Moment hierarchy for a compass-type model on a bond-depleted body-centred cubic lattice, K = (−1, −0.4)

Spins 1/2 with Pauli matrices σ = (X, Y, Z) sit on an infinite body-centred cubic lattice with 1/4 of its bonds removed. Its 3D cell has two sites (A1, A2), and A2(0,0,−1) is A2 shifted by (0,0,−1) cells. Each cell's six bonds form two symmetry classes:
class 1, K₁ = −1: x-bonds A1–A2, A1–A2(0,0,−1), A1–A2(1,1,0), A1–A2(1,1,−1) (making sheets)
class 2, K₂ = −0.4: y-bond A1–A1(1,0,0); z-bond A2–A2(0,1,0) (making chains)
H = Σ K σᵞᵢσᵞⱼ counts each bond once. Here γ is the bond's own axis. Bound the ground-state energy per site, e.

Bounds and proved ranges are rounded outwards (lower ends down, upper ends up), and a tiny safety margin can shift even round values. Gaps and percentages come from the printed numbers.

Let k₁, k₂ be the means of ⟨σᵞσᵞ⟩ over each class. Then e = −2k₁ − 0.4 k₂. A symmetry that permutes the bonds' axes permutes X, Y and Z with them, by a rotation that includes time reversal if the permutation is odd. Squares give a first bound. Products are symmetrized, so that anticommuting strings cancel, and a string outside H is bounded by ±1.
Call A1 site 0 and A2, A2(0,0,−1), A2(1,1,0), A2(1,1,−1), A1(1,0,0), A1(−1,0,0) sites 1 to 6, with T₁ = X₀X₁+X₀X₂+X₀X₃+X₀X₄ and T₂ = Y₀Y₅+Y₀Y₆. For V = −4.1 + T₁ + 0.4 T₂,
  0 ≤ V² = 16.81 − 8.2 T₁ − 3.28 T₂ + T₁² + 0.8 T₁T₂ + 0.16 T₂².
On average T₁ = 4k₁, T₂ = 2k₂, T₁² ≤ 16, T₁T₂ = 0 and T₂² ≤ 4, so −32.8 k₁ − 6.56 k₂ ≥ −33.45.
Multiplying by 5/82 gives e ≥ −2.0397.

Any state bounds e from above. These repeat a unit along the given cell vectors, perhaps with commuting or disjoint gates on top, so that interval arithmetic can evaluate them on the infinite lattice.
optimized unit | repeated by | e ≤
two unentangled spins | (1,0,0) (0,1,0) (0,0,1) | −2 + 10⁻⁶
two spins with 6 commuting gates exp(−iθSᶻSᶻ), one a bond, in local axes | (1,0,0) (0,1,0) (0,0,1) | −2.0099
one 14-site cluster | (2,1,0) (1,−1,−1) (0,2,−1) | −2 + 10⁻⁶
one 14-site cluster joined by three 4-site gates | (2,−1,−1) (1,2,0) (1,0,1) | −2 + 10⁻⁶

The matrix ⟨P†Q⟩ over any list of operators is positive semidefinite in every state. A ground state averaged over symmetries keeps its energy, so entries can be equated under translations and 8 point operations, and many vanish or coincide by spin symmetries and time reversal. Optimizing over the remaining entries, or moments, is a semidefinite program, whose dual certificate is verified in interval arithmetic. The list is centred on A1, with 1 included, and reach is the sum of an operator's sites' distances from the centre, in bonds. For example, with A1, A2, A1(1,0,0), A2(0,0,−1) as sites 0 to 3, the matrix's real part includes
P \ Q | X₀ | X₁ | X₃ | iZ₀Y₂
X₀ | 1 | k₁ | k₁ | k₂
X₁ | k₁ | 1 | ⟨X₁X₃⟩ | 0
X₃ | k₁ | ⟨X₁X₃⟩ | 1 | 0
iZ₀Y₂ | k₂ | 0 | 0 | 1

rung | operators added (how many) | moments | e ≥ | relative gap to −2.0099 | uncertified k₁, k₂ | seconds
1 | X, Y, Z to reach 1 (21); H's own bond strings to reach 1 (6) | 6 | −2.0397 | 1.5% | 0.98, 0.20 | <0.1
2 | X, Y, Z to reach 4 (525); H's own bond strings to reach 5 (138) | 469 | −2.0397 | 1.5% | 0.98, 0.20 | 0.4
3 | other Pauli strings on bonds to reach 5 (1104) | 573 | −2.0113 | 0.070% | 0.99, 0.06 | 0.5
4 | products of spins two steps apart to reach 2 (333) | 1023 | −2.0106 | 0.035% | 0.99, 0.05 | 1
5 | three-spin products to reach 3 (1215) | 1340 | −2.0101 | 0.010% | 0.99, 0.05 | 2
6 | products of spins two steps apart to reach 4 (2061) | 2462 | −2.0101 | 0.010% | 0.99, 0.05 | 8
Three-spin products live on connected triples.

Starting from rung 5's −2.0101, each group of operators is either dropped or extended by one shell, and the extensions' gains were used to choose rung 6:
operators | e ≥ if dropped | next reach (how many) | moments | e ≥ if extended
X, Y, Z | −2.0102 | not run | – | –
H's own bond strings | −2.0101 | 7 (348) | 2439 | −2.0101
other Pauli strings on bonds | −2.0102 | 7 (2784) | 1518 | −2.0101
products of spins two steps apart | −2.0101 | 4 (2061) | 2462 | −2.0101
three-spin products | −2.0106 | 4 (1431) | 1688 | −2.0101

Rung 5 raises the −2.0397 worked out above to −2.0101, with a separate certificate that isn't printed. So −2.0101 ≤ e ≤ −2.0099. Diagonalizing 16 sites with periods (2,2,0) (1,−1,1) (1,−1,−1) gives an uncertified −2.0101. Minimizing and maximizing a mean under rung 5 and e ≤ −2.0099 bounds it too.
symmetry-averaged mean | rung 6, uncertified | best trial state | proved range
k₁ | 0.995 | 0.995 | 0.993 to 0.997
k₂ | 0.051 | 0.050 | 0.044 to 0.058

At other values of K₂, rung 5 and a state with commuting gates, its repeating unit and angles chosen afresh for each row, give these bounds, beside the rung's uncertified means:
K₂ | e ≥ | e ≤ | relative gap | k₁ | k₂
−1 | −2.0654 | −2.0620 | 0.16% | 0.96 | 0.14
−0.8 | −2.0412 | −2.0398 | 0.069% | 0.98 | 0.11
−0.6 | −2.0229 | −2.0224 | 0.025% | 0.99 | 0.08
−0.2 | −2.0026 | −2.0024 | 0.010% | 1.00 | 0.03
0 | −2.0001 | −1.9999 | 0.010% | 1.00 | 0.00
0.4 | −2.0101 | −2.0099 | 0.010% | 0.99 | −0.05